One electron on the bare nuclei of C₅H₅NO₂ (SMILES NC(=O)c1ccoc1)

The 13 nuclei of C₅H₅NO₂ are fixed by this idealized Z-matrix, in bohr and degrees:
N1
C2 N1 2.6
O3 C2 2.3 N1 120
C4 C2 2.75 N1 116 O3 180
C5 C4 2.7 C2 131 N1 0
C6 C5 2.6 C4 107 C2 180
O7 C6 2.55 C5 110 C4 0
C8 O7 2.55 C6 107 C5 0
H9 N1 1.9 C2 117 O3 0
H10 N1 1.9 C2 124 O3 180
H11 C5 2.05 C4 128 C2 0
H12 C6 2.05 C5 134 C4 180
H13 C8 2.05 C4 133 C2 0
One nonrelativistic electron in ℝ³ has H = −½Δ − Σ Zᵢ/rᵢ in atomic units. We enclose the deepest levels of this ion, C₅H₅NO₂⁵⁷⁺.

Bounds are rounded outwards (lower ones down, upper ones up). Percentages come from the printed numbers.

Near a nucleus Z, the other 12 attract by Φ + U₁ + U₂ + …, where the multipole Uₗ has the angular mean square (Mₗrˡ)²/(2l+1), so M₁ is the field. Its 1s level should be near e = −Z²/2 − Φ. Distances are shown rounded, but all sums use them unrounded.
N1: Φ = 6/2.6 + 8/4.25 + 6/4.54 + 6/5.67 + 6/8.15 + 8/8.77 + 6/6.99 + 2×1/1.9 + 1/5.54 + 1/9.95 + 1/8.15 ≈ 10.535, so e ≈ −35.035. The fields, 0.89 from C2, 0.44 from O3, 0.29 from C4, 0.28 from H9 and 8 more, combine to M₁ = 1.64; M₂ = 0.502 and M₃ = 0.226.
C2: Φ = 7/2.6 + 8/2.3 + 6/2.75 + 6/4.96 + 6/6.97 + 8/6.90 + 6/4.74 + 1/3.85 + 1/3.99 + 1/5.78 + 1/8.97 + 1/5.62 ≈ 13.821, so e ≈ −31.821. The fields, 1.5 from O3, 1.0 from N1, 0.79 from C4, 0.27 from C8 and 8 more, combine to M₁ = 0.353; M₂ = 0.807 and M₃ = 0.446.
O3: Φ = 7/4.25 + 6/2.3 + 6/4.46 + 6/7.02 + 6/8.68 + 8/8.01 + 6/5.53 + 1/4.62 + 1/5.99 + 1/8.05 + 1/10.7 + 1/5.56 ≈ 10.013, so e ≈ −42.013. The fields, 1.1 from C2, 0.39 from N1, 0.30 from C4, 0.20 from C8 and 8 more, combine to M₁ = 2.18; M₂ = 0.612 and M₃ = 0.224.
C4: Φ = 7/4.54 + 6/2.75 + 8/4.46 + 6/2.7 + 6/4.26 + 8/4.27 + 6/2.60 + 1/6.26 + 1/4.95 + 1/4.28 + 1/6.29 + 1/4.27 ≈ 14.317, so e ≈ −32.317. The fields, 0.89 from C8, 0.82 from C5, 0.79 from C2, 0.44 from O7 and 8 more, combine to M₁ = 0.364; M₂ = 0.727 and M₃ = 0.247.
C5: Φ = 7/5.67 + 6/4.96 + 8/7.02 + 6/2.7 + 6/2.6 + 8/4.22 + 6/4.18 + 1/7.57 + 1/5.10 + 1/2.05 + 1/4.29 + 1/6.22 ≈ 12.654, so e ≈ −30.654. The fields, 0.89 from C6, 0.82 from C4, 0.45 from O7, 0.34 from C8 and 8 more, combine to M₁ = 1.67; M₂ = 0.546 and M₃ = 0.225.
C6: Φ = 7/8.15 + 6/6.97 + 8/8.68 + 6/4.26 + 6/2.6 + 8/2.55 + 6/4.10 + 1/10.0 + 1/7.70 + 1/4.13 + 1/2.05 + 1/5.98 ≈ 12.085, so e ≈ −30.085. The fields, 1.2 from O7, 0.89 from C5, 0.36 from C8, 0.33 from C4 and 8 more, combine to M₁ = 1.99; M₂ = 0.588 and M₃ = 0.291.
O7: Φ = 7/8.77 + 6/6.90 + 8/8.01 + 6/4.27 + 6/4.22 + 2×6/2.55 + 1/10.5 + 1/8.86 + 1/6.18 + 1/3.91 + 1/3.89 ≈ 11.083, so e ≈ −43.083. The fields, 0.92 from C6, 0.92 from C8, 0.34 from C5, 0.33 from C4 and 8 more, combine to M₁ = 2.09; M₂ = 0.490 and M₃ = 0.236.
C8: Φ = 7/6.99 + 6/4.74 + 8/5.53 + 6/2.60 + 6/4.18 + 6/4.10 + 8/2.55 + 1/8.56 + 1/7.55 + 1/6.19 + 1/5.99 + 1/2.05 ≈ 13.120, so e ≈ −31.120. The fields, 1.2 from O7, 0.89 from C4, 0.36 from C6, 0.34 from C5 and 8 more, combine to M₁ = 1.70; M₂ = 0.646 and M₃ = 0.290.

Cutting space into disjoint balls and their exterior, with Neumann conditions, lowers every level. For a nucleus alone in a ball of radius d, the slopes of hydrogen's regular s and p solutions at Zd give floors, in units of Z²: O (d = 0.7) has its first two levels above −0.503×64 and −0.181×64; N (d = 0.8) has its first two levels above −0.503×49 and −0.181×49; C (d = 0.9) has its first two levels above −0.504×36 and −0.183×36; H (d = 0.5) has no level under −3.056. In C2's ball the others attract by at most Σ Z/(distance − 0.9) ≈ 7/1.7 + 8/1.4 + 6/1.85 + 6/4.06 + 6/6.07 + 8/5.998 + 6/3.84 + 1/2.95 + 1/3.09 + 1/4.88 + 1/8.07 + 1/4.72, which rounds up to 19.7. The exterior's potential is harmonic, so it is lowest on some ball's surface. For each ball, here are that attraction, the floors under its first two levels, and the floor under the potential on its surface.
ball | others | first | second | surface
N1 | 13.6 | −38.3 | −22.5 | −22.4
C2, C4 | 19.7 | −37.9 | −26.3 | −26.4
O3 | 12.3 | −44.5 | −23.9 | −23.8
C5 | 17.1 | −35.3 | −23.7 | −23.8
C6 | 16.7 | −34.9 | −23.3 | −23.4
O7 | 13.9 | −46.1 | −25.5 | −25.4
C8 | 18.1 | −36.3 | −24.7 | −24.8
H10 (the worst H) | 14.4 | −17.5 | – | −16.4
So at most 8 levels lie under ρ = −26.4, set by C2's surface, and the ground energy is at least −46.1, against −1682 for the united atom.

With that count, Temple's lower bound lies about σ²/(−26.4 − e) under the energy of a trial function with variance σ². A plain 1s has σ² ≈ M₁²/Z² + 9M₂²/2Z⁴ + 45M₃²/Z⁶. The factor 1 + Σ Uₗ(1/(lZ²) + r/((l+1)Z)), over l ≤ L, cancels those multipoles and gains about 9M₁²/4Z⁴ + 15M₂²/2Z⁶ + 525M₃²/8Z⁸.
N1: σ² ≈ 1.64²/49 + 0.502²/534 + 0.226²/2614 ≈ 0.055, and with every remainder bounded it is at most 0.056, costing 0.056/8.64 = 0.0065. Polarizing gains 0.0025 + 1.6×10⁻⁵ + 5.8×10⁻⁷, and leaves σ² ≤ 0.00073, 8.5×10⁻⁵, 5.9×10⁻⁵ for L = 1, 2, 3.
C2: σ² ≈ 0.353²/36 + 0.807²/288 + 0.446²/1037 ≈ 0.0059, and with every remainder bounded it is at most 0.0062, costing 0.0062/5.42 = 0.0011. Polarizing gains 0.00022 + 0.00010 + 7.8×10⁻⁶, and leaves σ² ≤ 0.0027, 0.00026, 2.9×10⁻⁵ for L = 1, 2, 3.
O3: σ² ≈ 2.18²/64 + 0.612²/910 + 0.224²/5825 ≈ 0.075, and with every remainder bounded it is at most 0.075, costing 0.075/15.6 = 0.0048. Polarizing gains 0.0026 + 1.1×10⁻⁵ + 2.0×10⁻⁷, and leaves σ² ≤ 0.00066, 6.8×10⁻⁵, 5.5×10⁻⁵ for L = 1, 2, 3.
C4: σ² ≈ 0.364²/36 + 0.727²/288 + 0.247²/1037 ≈ 0.0056, and with every remainder bounded it is at most 0.0057, costing 0.0057/5.92 = 0.00096. Polarizing gains 0.00023 + 8.5×10⁻⁵ + 2.4×10⁻⁶, and leaves σ² ≤ 0.0020, 7.5×10⁻⁵, 9.5×10⁻⁶ for L = 1, 2, 3.
C5: σ² ≈ 1.67²/36 + 0.546²/288 + 0.225²/1037 ≈ 0.079, and with every remainder bounded it is at most 0.080, costing 0.080/4.25 = 0.019. Polarizing gains 0.0048 + 4.8×10⁻⁵ + 2.0×10⁻⁶, and leaves σ² ≤ 0.0016, 0.00028, 0.00021 for L = 1, 2, 3.
C6: σ² ≈ 1.99²/36 + 0.588²/288 + 0.291²/1037 ≈ 0.11, and with every remainder bounded it is at most 0.12, costing 0.12/3.69 = 0.033. Polarizing gains 0.0069 + 5.6×10⁻⁵ + 3.3×10⁻⁶, and leaves σ² ≤ 0.0022, 0.00052, 0.00041 for L = 1, 2, 3.
O7: σ² ≈ 2.09²/64 + 0.490²/910 + 0.236²/5825 ≈ 0.069, and with every remainder bounded it is at most 0.069, costing 0.069/16.7 = 0.0041. Polarizing gains 0.0024 + 6.9×10⁻⁶ + 2.2×10⁻⁷, and leaves σ² ≤ 0.00037, 5.5×10⁻⁵, 4.3×10⁻⁵ for L = 1, 2, 3.
C8: σ² ≈ 1.70²/36 + 0.646²/288 + 0.290²/1037 ≈ 0.082, and with every remainder bounded it is at most 0.083, costing 0.083/4.72 = 0.018. Polarizing gains 0.0050 + 6.7×10⁻⁵ + 3.3×10⁻⁶, and leaves σ² ≤ 0.0021, 0.00035, 0.00024 for L = 1, 2, 3.

Lehmann's method treats the 8 functions together: if (H−λ)(H−ρ) is negative on the span of m of them, m levels lie between λ and ρ. Terms between sites are bounded by Cauchy–Schwarz. This and Ritz's upper bounds take 1.4 s of interval arithmetic. The table has each level's enclosure without polarization, its widths before rounding as L grows, and the best enclosure.
level | near | L=0 | widths at L=1, 2, 3 | best | width/Φ
1 | O7 | [−43.0873, −43.0831] | 2×10⁻⁵, 3×10⁻⁶, 2×10⁻⁶ | [−43.085550, −43.085547] | 3×10⁻⁵%
2 | O3 | [−42.0175, −42.0126] | 4×10⁻⁵, 4×10⁻⁶, 3×10⁻⁶ | [−42.015299, −42.015295] | 4×10⁻⁵%
3 | N1 | [−35.0413, −35.0347] | 8×10⁻⁵, 9×10⁻⁶, 6×10⁻⁶ | [−35.037336, −35.037329] | 7×10⁻⁵%
4 | C4 | [−32.31793, −32.31696] | 0.0003, 1×10⁻⁵, 2×10⁻⁶ | [−32.317284, −32.317281] | 2×10⁻⁵%
5 | C2 | [−31.8221, −31.8209] | 0.0005, 5×10⁻⁵, 7×10⁻⁶ | [−31.821249, −31.821241] | 6×10⁻⁵%
6 | C8 | [−31.138, −31.120] | 0.0004, 7×10⁻⁵, 5×10⁻⁵ | [−31.12530, −31.12524] | 0.0005%
7 | C5 | [−30.674, −30.654] | 0.0004, 6×10⁻⁵, 5×10⁻⁵ | [−30.65936, −30.65930] | 0.0005%
8 | C6 | [−30.116, −30.085] | 0.0006, 0.0001, 0.0001 | [−30.0925, −30.0923] | 0.002%

The O levels spread over at least 1.07, from O7 up to O3. The C levels spread over at least 2.22, from C4 up to C6. To more digits C6's e is in [−30.0853540, −30.0853539], so level 8 lies between 0.00694 and 0.00715 below it. The balls' −46.1 was 7.0% too low.